Ising model on the two-sublattice honeycomb lattice, with J₁, J₂, J₄ and h

The infinite two-sublattice honeycomb lattice consists of the integer points (x, y) with x − y ≡ 1 (type A) or 2 (type B) mod 3, with metric R² = x² + xy + y². Each site has a spin σ = ±1, and H = Σ J σᵢσⱼ − Σ h σᵢ, counting each pair once, with couplings labelled by symmetry class.

class | R² | example | pairs per site
1 | 1 | (1,0) to (0,1), A–B | 3/2
2 | 3 | (1,0) to (0,2), A–A | 3/2
4 | 7 | (−2,0) to (0,1), A–B | 3

Bound the ground-state energy per site, E₀, for (J₁, J₂, J₄, h) = (2, 2, −1, 8), (2, 1, 1, 8), (−6, 1, 1, 1), (12, 2, −1, 21), (3, −1, −1, 1) and (−3, 3, 3, 4).

With spatial averages M = ⟨σ⟩ and C = ⟨σᵢσⱼ⟩, the energy per site is E = (3/2)J₁C₁ + (3/2)J₂C₂ + 3J₄C₄ − (1/2)hM_A − (1/2)hM_B. An inequality that holds in every state of a small cluster can be averaged over all the cluster's symmetry images. That makes it a linear constraint on these moments in any configuration, periodic or not. Below, a, b, c, … are the values on a cluster's sites, in order, and brackets give the classes of their pairs. Each step adds a constraint that the last optimum violates, and minimizes E again. The steps were picked from a wider search, with the final certificate known.

For (2, 2, −1, 8), E = −4M_A − 4M_B + 3C₁ + 3C₂ − 3C₄. Term by term, E ≥ −17 at the moments (M_A, M_B, C₁, C₂, C₄) = (1, 1, −1, −1, 1).
On the pair a (1,0), b (0,1) [types AB; in class 1], L₁ = ⟨(1−a)(1−b)⟩ = 1 − M_A − M_B + C₁ ≥ 0. It was −2 at the last optimum; now linear programming gives E ≥ −11 at (1, 1, 1, −1, 1).
On (1,0), (0,2) [types AA; in class 2], L₂ = ⟨(1−a)(1−b)⟩ = 1 − 2M_A + C₂ ≥ 0. It was −2; now E ≥ −10 at (0, 1, 0, −1, 1).
On (−2,0), (0,1) [types AB; in class 4], L₃ = ⟨(1+a)(1−b)⟩ = 1 + M_A − M_B − C₄ ≥ 0. It was −1; now E ≥ −9 at (0, 0, −1, −1, 1).
On the triangle a (1,0), b (3,1), c (0,2) [types ABA; ac in class 2; ab, bc in 4], ⟨(a−b+c)²⟩ = 3 + 2C₂ − 4C₄ ≥ 1, as the sum is odd, so L₄ = 1 + C₂ − 2C₄ ≥ 0. It was −2; now E ≥ −7 at (0, 1, 0, −1, 0).
On (1,0), (−1,1), (0,2) [types AAA; all pairs in class 2], (a+b+c)² ≥ 1 gives L₅ = 1 + 3C₂ ≥ 0. It was −2; now E ≥ −19/3 at (1/3, 1, 1/3, −1/3, 1/3).
The certificate is E + 19/3 = 3L₁ + (1/2)L₂ + (3/2)L₄ + (1/3)L₅ + (1 − M_B), in which no term is negative. From above, a search of periodic cells suggests σ = −1 only at (1,0), with periods (3,0), (0,3) (6-site √3×√3 cell). Per cell 3 of 9, 6 of 9 and 6 of 18 pairs are antiparallel, which matches the optimum, so E₀ = −19/3.
Relative to the ordering energy (a uniformly random configuration’s energy minus this one’s), 19/3, the gap went 168%, 74%, 58%, 42%, 11%, 0, and dropping one constraint reopens it to 74% (L₁), 11% (L₂), 21% (L₄) or 11% (L₅). For general couplings the multipliers are 3J₁/2 on L₁, (h − 3J₁)/4 on L₂, −3J₄/2 on L₄, (3J₁ + 6J₂ + 6J₄ − h)/12 on L₅ and (h − 3J₁)/2 on (1 − M_B). Varying h alone, the proof holds for 6 ≤ h ≤ 12. Above 12 the structure is beaten by σ = +1 everywhere, with moments (1, 1, 1, 1, 1).

For (2, 1, 1, 8), E = −4M_A − 4M_B + 3C₁ + (3/2)C₂ + 3C₄. With L₁ to L₅, E ≥ −47/6 at (1/3, 1, 1/3, −1/3, −1).
On the sites of L₃, L₆ = ⟨(1−a)(1−b)⟩ = 1 − M_A − M_B + C₄ ≥ 0. It was −4/3; now E ≥ −13/2 at (1/3, −1/3, −1, −1/3, −1).
On the sites of L₄, (a+b+c)² ≥ 1 gives L₇ = 1 + C₂ + 2C₄ ≥ 0. It was −4/3; now E ≥ −31/6 at (1/3, 1/3, −1/3, −1/3, −1/3).
The certificate is E + 31/6 = 3L₁ + (1/6)L₅ + L₆ + L₇. Take σ = −1 only at (1,0), (0,2), with periods (3,0), (0,3) (6-site √3×√3 cell). Per cell 6 of 9, 6 of 9 and 12 of 18 pairs are antiparallel, and the moments are (−1/3, 1, −1/3, −1/3, −1/3), so E₀ = −31/6.
Relative to the ordering energy, 31/6, the gap went 52%, 26%, 0, and dropping one constraint reopens it to 52% (L₁), 6.5% (L₅), 26% (L₆) or 26% (L₇). The simpler choice of σ = +1 on type A and σ = −1 on type B has moments (1, −1, −1, 1, −1), so the certificate's nonzero term is L₅ = 4, and it lies (1/6)·4 = 2/3 above the lower bound.

For (−6, 1, 1, 1), E = −(1/2)M_A − (1/2)M_B − 9C₁ + (3/2)C₂ + 3C₄. With L₁ to L₇, E ≥ −65/6 at (1/3, 1/3, 1, −1/3, −1/3).
On (1,0), (0,1), (0,2) [types ABA; ab, bc in 1; ac in 2], (a−b+c)² ≥ 1 gives L₈ = 1 − 2C₁ + C₂ ≥ 0. It was −4/3; now E ≥ −21/2 at (1, −1, 1, 1, −1).
On (0,−1), (1,0), (2,0) [types AAB; bc in 1; ab in 2; ac in 4], (a−b+c)² ≥ 1 gives L₉ = 1 − C₁ − C₂ + C₄ ≥ 0. It was −2; now E ≥ −25/4 at (1/2, 0, 1/2, 0, −1/2).
On the centred triangle a (1,0), b (−1,1), c (0,1), d (0,2) [types AABA; ac, bc, cd in 1; ab, ad, bd in 2], ⟨(a+b−c+d−1)²⟩ = 5 − 6M_A + 2M_B − 6C₁ + 6C₂ ≥ 1, so L₁₀ = 2 − 3M_A + M_B − 3C₁ + 3C₂ ≥ 0. It was −1, but (1/4, 1/4, 1/2, 0, −1/2) still reaches −25/4.
On a (1,0), b (2,0), c (0,1), d (1,3) [types ABBA; ab, ac in 1; bc in a further class 2′, with R² = 3; bd, cd in 4; ad in a further class 5, with R² = 9], ⟨(b+c+d−a−1)²⟩ = 5 − 4M_B − 4C₁ + 4C₄ + 2C₂′ − 2C₅ ≥ 1, so 2 − 2M_B − 2C₁ + 2C₄ + C₂′ − C₅ ≥ 0. On a (0,−1), b (2,0), c (−1,1), d (0,1), e (0,2) [types ABABA; cd, de in 1; ac, ce in 2; bd in 2′; ad, be in a further class 3, with R² = 4; ab, bc in 4; ae in 5], ⟨(a+b+c−d+e)²⟩ = 5 − 4C₁ + 4C₂ + 4C₄ − 2C₂′ + 2C₅ ≥ 1, so 2 − 2C₁ + 2C₂ + 2C₄ − C₂′ + C₅ ≥ 0. Adding these two cancels C₂′ and C₅ and leaves 4 − 2M_B − 4C₁ + 2C₂ + 4C₄ ≥ 0, or L₁₁ = 2 − M_B − 2C₁ + C₂ + 2C₄ ≥ 0. It was −1/4; now E ≥ −37/6 at (1/3, 1/3, 5/9, 1/9, −1/3).
The certificate is E + 37/6 = (1/4)L₆ + 3L₈ + (25/12)L₉ + (1/12)L₁₀ + (1/3)L₁₁. Take σ = −1 only at (0,−1), (1,−1), (−1,0), (1,0), (−1,1), (0,1), with periods (3,3), (−3,6) (18-site 3×3 cell). Per cell 6 of 27, 12 of 27 and 36 of 54 pairs are antiparallel, which matches the optimum, so E₀ = −37/6.
Relative to the ordering energy, 37/6, the gap went 76%, 70%, 1.4%, 1.4%, 0, and dropping one constraint reopens it to 2.7% (L₆), 54% (L₈), 65% (L₉), 1.4% (L₁₀) or 1.4% (L₁₁). As C₁ = 5/9 − (1/6)L₆ − (2/3)L₈ − (5/18)L₉ + (1/18)L₁₀ + (2/9)L₁₁, any configuration within ε of E₀ has 5/9 − (2/3)ε ≤ C₁ ≤ 5/9 + (2/3)ε.

For (12, 2, −1, 21), E = −(21/2)M_A − (21/2)M_B + 18C₁ + 3C₂ − 3C₄. With L₁ to L₁₁, E ≥ −20 at (1/3, −1/3, −1, −1/3, 1/3).
On the sites of L₈, (a+b+c)² ≥ 1 gives L₁₂ = 1 + 2C₁ + C₂ ≥ 0. It was −4/3; now E ≥ −18 at (1, −1, −1, 1, 1).
On the sites of L₉, (b+c−a)² ≥ 1 gives L₁₃ = 1 + C₁ − C₂ − C₄ ≥ 0. It was −2; now E ≥ −63/4 at (1/2, 0, −1/2, 0, 1/2).
On the sites of L₁₀, ⟨(a+b+c+d−1)²⟩ = 5 − 6M_A − 2M_B + 6C₁ + 6C₂ ≥ 1, so L₁₄ = 2 − 3M_A − M_B + 3C₁ + 3C₂ ≥ 0. It was −1, but (0, 1/2, −1/2, 0, 1/2) still reaches −63/4.
On (−1,0), (0,1), (0,2) [types BBA; bc in 1; ab in 2′; ac in 4], (b+c−a)² ≥ 1 gives 1 + C₁ − C₄ − C₂′ ≥ 0. On the centred triangle a (1,−1), b (1,0), c (2,0), d (0,1) [types BABB; ab, bc, bd in 1; ac, ad, cd in 2′], ⟨(a+b+c+d−1)²⟩ = 5 − 2M_A − 6M_B + 6C₁ + 6C₂′ ≥ 1, so 2 − M_A − 3M_B + 3C₁ + 3C₂′ ≥ 0. Adding these two with weights 3 and 1 cancels C₂′ and leaves L₁₅ = 5 − M_A − 3M_B + 6C₁ − 3C₄ ≥ 0. It was −1; now E ≥ −15 at (1/5, 1/5, −3/5, 1/5, 1/5).
On a (2,−2), b (0,−1), c (1,−1), d (3,−1), e (1,0), f (2,0), g (−1,1), k (0,1), l (2,1), m (0,2) [types AABAABABAA], add these lines, whose means follow the arrows:
  −2(a + b + d + g + l + m) − 10e → −22M_A
  −6(c + f + k) → −18M_B
  6(ce + ef + ek) + 5(ac + bc + df + fl + gk + km) → 48C₁
  2(ab + ae + be + de + dl + eg + el + em + gm) − 2(ad + bg + lm) → 12C₂
  −(ak + bf + cl + cm + dk + fg) → −6C₄
Over 2¹⁰ states the least sum is −34, so L₁₆ = 17 − 11M_A − 9M_B + 24C₁ + 6C₂ − 3C₄ ≥ 0. It was −4/5; now E ≥ −59/4 at (1/4, 1/4, −1/2, 1/6, 1/3).
The certificate is E + 59/4 = (21/4)L₁ + (3/8)L₁₄ + (11/16)L₁₅ + (5/16)L₁₆. Take σ = −1 only at (0,−1), (4,−1), (1,0), (−1,1), (2,1), (3,2), (−1,3), (1,3), (3,4), with periods (6,0), (0,6) (24-site 2√3×2√3 cell). Per cell 27 of 36, 18 of 36 and 30 of 72 pairs are antiparallel, and the moments are (0, 1/2, −1/2, 0, 1/6), so E₀ = −59/4.
Relative to the ordering energy, 59/4, the gap went 36%, 22%, 6.8%, 6.8%, 1.7%, 0, and dropping one constraint reopens it to 20% (L₁), 1.7% (L₁₄), 3.3% (L₁₅) or 1.7% (L₁₆). The simpler choice of σ = −1 only where 4x − y ≡ 1, 4, 7, 14, 16 mod 21 (14-site √7×√7 cell) has moments (−1/7, 5/7, −3/7, −1/7, 1/7), so the certificate's nonzero term is L₁₆ = 4/7, and it lies (5/16)·(4/7) = 5/28 above the lower bound.

For (3, −1, −1, 1), E = −(1/2)M_A − (1/2)M_B + (9/2)C₁ − (3/2)C₂ − 3C₄. With L₁ to L₁₆, E ≥ −31/8 at (1/8, 1/8, −1/2, 0, 1/2).
On a (0,−1), b (3,−1), c (1,0), d (2,0), e (−1,1), f (0,1), g (2,1), k (0,2), l (1,2), m (1,3) [types AAABABAABA], add:
  −(c + g + k) → −3M_A
  −(d + f + l) → −3M_B
  2(cd + cf + dg + fk + gl + kl) + bd + ef + lm → 15C₁
  cg + ck + gk → 3C₂
  −(bf + bl + de + dm + el + fm) → −6C₄
  ab + ak − (cm + eg) → 0, in class 5
Over 2¹⁰ states the least sum is −10, so L₁₇ = 10 − 3M_A − 3M_B + 15C₁ + 3C₂ − 6C₄ ≥ 0. It was −5/4; now E ≥ −11/3 at (1/3, 1/3, −1/3, 1/9, 5/9).
The certificate is E + 11/3 = 2L₁₃ + (1/6)L₁₇. Take σ = −1 only where x − y ≡ 1, 5 mod 9 (6-site cell). Per cell 6 of 9, 4 of 9 and 4 of 18 pairs are antiparallel, which matches the optimum, so E₀ = −11/3.
Relative to the ordering energy, 11/3, the gap went 5.7%, 0, and dropping one constraint reopens it to 102% (L₁₃) or 5.7% (L₁₇). The simpler choice of σ = +1 on type A and σ = −1 on type B has moments (1, −1, −1, 1, −1), so the certificate's nonzero term is L₁₇ = 4, and it lies (1/6)·4 = 2/3 above the lower bound.

For (−3, 3, 3, 4), E = −2M_A − 2M_B − (9/2)C₁ + (9/2)C₂ + 9C₄. With L₁ to L₁₇, E ≥ −155/21 at (1/3, 1/7, 3/7, 1/21, −11/21).
On a (2,−2), b (0,−1), c (1,−1), d (−1,0), e (1,0), f (2,0), g (−1,1), k (0,1), l (0,2) [types AABBABABA], add:
  −(b + g) − 2(a + e + l) → −8M_A
  −2(d + f) → −4M_B
  2ef − (ac + bd + ce + dg + ek + kl) − 2(bc + gk) → −8C₁
  2(be + bg + eg) + ab + ae + el + gl → 10C₂
  2(bf + fg) + ad + ak + cl + dl → 8C₄
  cd + dk − (cf + fk) → 0, in class 2′
  af + fl − (bk + cg) → 0, in class 3
Over 2⁹ states the least sum is −10, so L₁₈ = 5 − 4M_A − 2M_B − 4C₁ + 5C₂ + 4C₄ ≥ 0. It was −4/21; now E ≥ −124/17 at (5/17, 3/17, 7/17, 1/17, −9/17).
On a (2,−2), b (0,−1), c (1,−1), d (−2,0), e (−1,0), f (2,0), g (−1,1), k (0,1), l (2,1), m (0,2) [types AABABBABAA], add:
  −d − 2(a + b + g) − 3m → −10M_A
  −(c + k) − 2(e + f) → −6M_B
  de − ac − 2(be + eg + fl + km) − 3(bc + gk) → −14C₁
  5(bg + lm) + 3gm + ab → 14C₂
  6cm + 5(bf + cl + fg) + 4ae + 3ak + 2em + cd + dk → 32C₄
  3ek + 2ce − 2ck − 3cf → 0, in class 2′
  3af − 3kl → 0, in class 3
  ag + gl − 2al → 0, in class 5
  ad + dm − 2bl → 0, in a further class 6, with R² = 12
Over 2¹⁰ states the least sum is −24, so L₁₉ = 12 − 5M_A − 3M_B − 7C₁ + 7C₂ + 16C₄ ≥ 0. It was −16/17; now E ≥ −7 at (1/7, 1/7, 3/7, −1/7, −3/7).
The certificate is E + 7 = (5/6)L₇ + (1/12)L₈ + (5/6)L₁₁ + (1/12)L₁₈ + (1/3)L₁₉. Take σ = −1 only where 4x − y ≡ 1, 2, 5, 7, 10, 11 mod 21 (14-site √7×√7 cell). Per cell 6 of 21, 12 of 21 and 30 of 42 pairs are antiparallel, which matches the optimum, so E₀ = −7.
Relative to the ordering energy, 7, the gap went 5.4%, 4.2%, 0, and dropping one constraint reopens it to 9.5% (L₇), 11% (L₁₁), 0.87% (L₁₈) or 4.2% (L₁₉). Dropping just L₈ costs nothing. As C₂ = −1/7 + (20/21)L₇ + (2/21)L₈ + (2/21)L₁₁ + (5/21)L₁₈ − (4/21)L₁₉, any configuration within ε of E₀ has −1/7 − (4/7)ε ≤ C₂ ≤ −1/7 + (20/7)ε.

The searches whose results were kept took 2 s.